Bounds on ground-state correlations in the ionic Hubbard model on the honeycomb bilayer at n = 1

Spin-½ electrons move on an infinite two-dimensional lattice with sites A, B, C and D in each cell. Each cell's bonds, with the far end's cell offset in brackets, are of two types:
  α: A–B, C–D, B–A(1,0), D–C(1,0), B–A(0,1), D–C(0,1), with t = 1
  β (between the layers): A–C, B–D, with t = 2
Each site has four bonds.

  H = −Σ_bonds t T_ij + Σ_sites [(U/2) q_i² + ε q_i],

with T_ij = Σ_σ (c†_iσ c_jσ + h.c.) and q_i = n_i − 1. Here U = 2; ε = −2 on A and D; ε = 2 on B and C. There is n = 1 electron per site, and e is the ground-state energy per site. What can be proved about ⟨q(A00)⟩ and ⟨T(A00,B00)⟩ and about other local means, in any ground state averaged over the translations and point symmetries of H? Sites are named by position, so B10 is site B of cell (1,0).

Bounds and proved ranges are rounded outwards (lower ends down, upper ends up). Percentages come from the printed numbers.

Averaging also over spin rotations and the particle–hole symmetry changes none of the means bounded here. The state's expectation values (moments) have the given density, and obey four more kinds of constraint. Minimizing and maximizing a mean over all symmetric moments that do so is a semidefinite program, whose dual certifies the range.

Positivity: ⟨O†O⟩ ≥ 0 for every O on one bond, and for all linear combinations of the following. Operators are taken from windows: those of radius 0 to 2, counted in bonds, around the sites A00 B00 C00 hold 3, 10 and 24 sites. The largest supplies c_i; b_i. That of radius 1 supplies S_i; {n_i, n_i²}; c_i c_i; c†_i c_j; c_i c_j; q_i c_j; S_i c_j; c†_i c_j c_j; S_i S_j. Here a pair i, j is a bond; b_iσ = (2n_i,−σ − 1)c_iσ; S is the spin. Adjoints and all spin components are included. These involve 812 moments and give e ≥ −2.4310.

Energy: a ground state lies below every trial state. Uncorrelated sites, filled at random so as to minimize just the on-site terms, have energy −1. A Hartree–Fock state with no appreciable local spins and about equal densities on equivalent sites gives e ≤ −2.4130. Separate strips holding 7/8 of the bonds, in matrix-product states of bond dimension 50, give e ≤ −2.3583. So the moments' energy is held below −2.4130.

Stationarity: ⟨[H, O]⟩ = 0 for every number-conserving O. A search among O of low degree gave 26 independent equations with no new moments, raising the bound to −2.4308. Of four simple examples, the three most violated without stationarity follow. We write P_ij = c†_i↑ c†_i↓ c_j↓ c_j↑ + h.c., X_ij = Σ_σ (c†_iσ c_jσ + h.c.)(n_i,−σ − ½), Y_ij = Σ_σ (c†_iσ c_jσ + h.c.)(n_i,−σ − n_j,−σ)², S_ij = ½ c†_i σ c_j + h.c. (σ being the Pauli matrices) and R_kij = c†_k↑ c†_k↓ (c_i↓ c_j↑ + c_j↓ c_i↑) + h.c.
O = Σ_σ c†_iσ c_jσ − h.c., with i = C00, j = A00, gives after merging equivalent terms
  −4⟨q(A00)⟩ + 4⟨q(B00)⟩ + 4⟨T(A00,C00)⟩ − 2⟨X(A00,C00)⟩ + 2⟨X(C00,A00)⟩ − 3⟨T(A00,D00)⟩ + 3⟨T(B00,C00)⟩ = 0.
Without stationarity, the moments found at the lowest and highest ⟨q(A00)⟩ make it 0.99 and −1.09.
O = Σ_σ c†_iσ c_jσ − h.c., with i = B10, j = A10, gives after merging equivalent terms
  −2⟨q(A10)⟩ + 2⟨q(B10)⟩ + 4⟨T(A10,B10)⟩ − 2⟨X(A10,B10)⟩ + 2⟨X(B10,A10)⟩ − 2⟨T(A10,D10)⟩ + 2⟨T(B10,C10)⟩ − 2⟨T(A10,A11)⟩ + 2⟨T(B00,B10)⟩ = 0.
Without stationarity, the moments found at the lowest and highest ⟨q(A00)⟩ make it 0.45 and −0.47.
O = Σ_σ (n_i,−σ − ½) c†_iσ c_jσ − h.c., with i = C00, j = A00, gives after merging equivalent terms
  −2 + 4⟨q(B00)²⟩ − 2⟨q(A00) q(C00)⟩ + 8⟨S(A00)·S(C00)⟩ + 4⟨P(A00,C00)⟩ + 4⟨X(C00,A00)⟩ + ⟨Y(A00,C00)⟩ + 3⟨X(B00,C00)⟩ − 1.5⟨q(C00) T(A00,D00)⟩ + 6⟨S(C00)·S(A00,D00)⟩ + 3⟨R(C00,A00,D00)⟩ = 0.
Without stationarity, the moments found at the lowest and highest ⟨q(A00)⟩ make it −0.30 and 0.39.

Stability: the state is a ground state of H − μN for some chemical potential μ, so ⟨O†[H − μN, O]⟩ ≥ 0. This is imposed for linear combinations of one-site operators from the window of radius 1. Particle–hole symmetry allows μ = 0, so they may add or remove particles. For Hermitian O it is the sum rule ⟨[O, [H, O]]⟩ ≥ 0:
  O = q(A00) gives 3⟨T(A00,B00)⟩ + 2⟨T(A00,C00)⟩ ≥ 0.

The table has the proved ranges as constraints are added, and then as some are weakened again.
constraints | ⟨q(A00)⟩ | ⟨T(A00,B00)⟩ | seconds
single bonds and energy | −0.5536 to 0.9566 | 0.181 to 2.000 | 0.1
positivity and energy | 0.5233 to 0.6796 | 0.361 to 0.619 | 11
+ stationarity | 0.5885 to 0.6270 | 0.425 to 0.509 | 10
+ stability | 0.5940 to 0.6267 | 0.426 to 0.502 | 12
no energy ceiling | 0.5940 to 0.6267 | 0.424 to 0.502 | 12
no energy ceiling and no stability | −0.7903 to 0.6273 | −0.707 to 0.716 | 8
For ⟨q(A00)⟩, stationarity narrows the range by 75%, and stability then narrows it by 15%. The ceiling adds nothing. Without it stability cuts 98% of the range. For ⟨T(A00,B00)⟩, stationarity narrows the range by 67%, and stability then narrows it by 10%. The ceiling adds little. Without it stability cuts 95% of the range.

With all constraints, the proved ranges are these, beside uncertified values.
mean | bonds apart | proved range | best trial state
⟨q(A00)⟩ | 0 | 0.5940 to 0.6267 | 0.6222
⟨T(A00,B00)⟩ | 1 | 0.426 to 0.502 | 0.468
⟨T(A00,C00)⟩ | 1 | 1.120 to 1.209 | 1.160
⟨S(A00)·S(C00)⟩ | 1 | −0.158 to −0.126 | −0.126
⟨S(A00)·S(B00)⟩ | 1 | −0.043 to −0.007 | −0.021
⟨q(A00) q(B00)⟩ | 1 | −0.433 to −0.363 | −0.415
⟨q(A00) q(C00)⟩ | 1 | −0.563 to −0.496 | −0.555
⟨P(A00,B00)⟩ | 1 | 0.005 to 0.039 | 0.027
⟨P(A00,C00)⟩ | 1 | 0.121 to 0.153 | 0.168

The sign of the spin correlation is antiferromagnetic for ⟨S(A00)·S(C00)⟩ and ⟨S(A00)·S(B00)⟩. The ranges prove, for instance, ⟨T(A00,C00)⟩ > ⟨T(A00,B00)⟩, ⟨S(A00)·S(B00)⟩ > ⟨S(A00)·S(C00)⟩, ⟨q(A00) q(B00)⟩ > ⟨q(A00) q(C00)⟩ and ⟨P(A00,C00)⟩ > ⟨P(A00,B00)⟩. The best trial state, which need not be stationary or stable, lies outside the range for ⟨P(A00,C00)⟩. The energy itself is known to 1.3% of the 1.4130 gained over the uncorrelated sites: −2.4308 ≤ e ≤ −2.4130.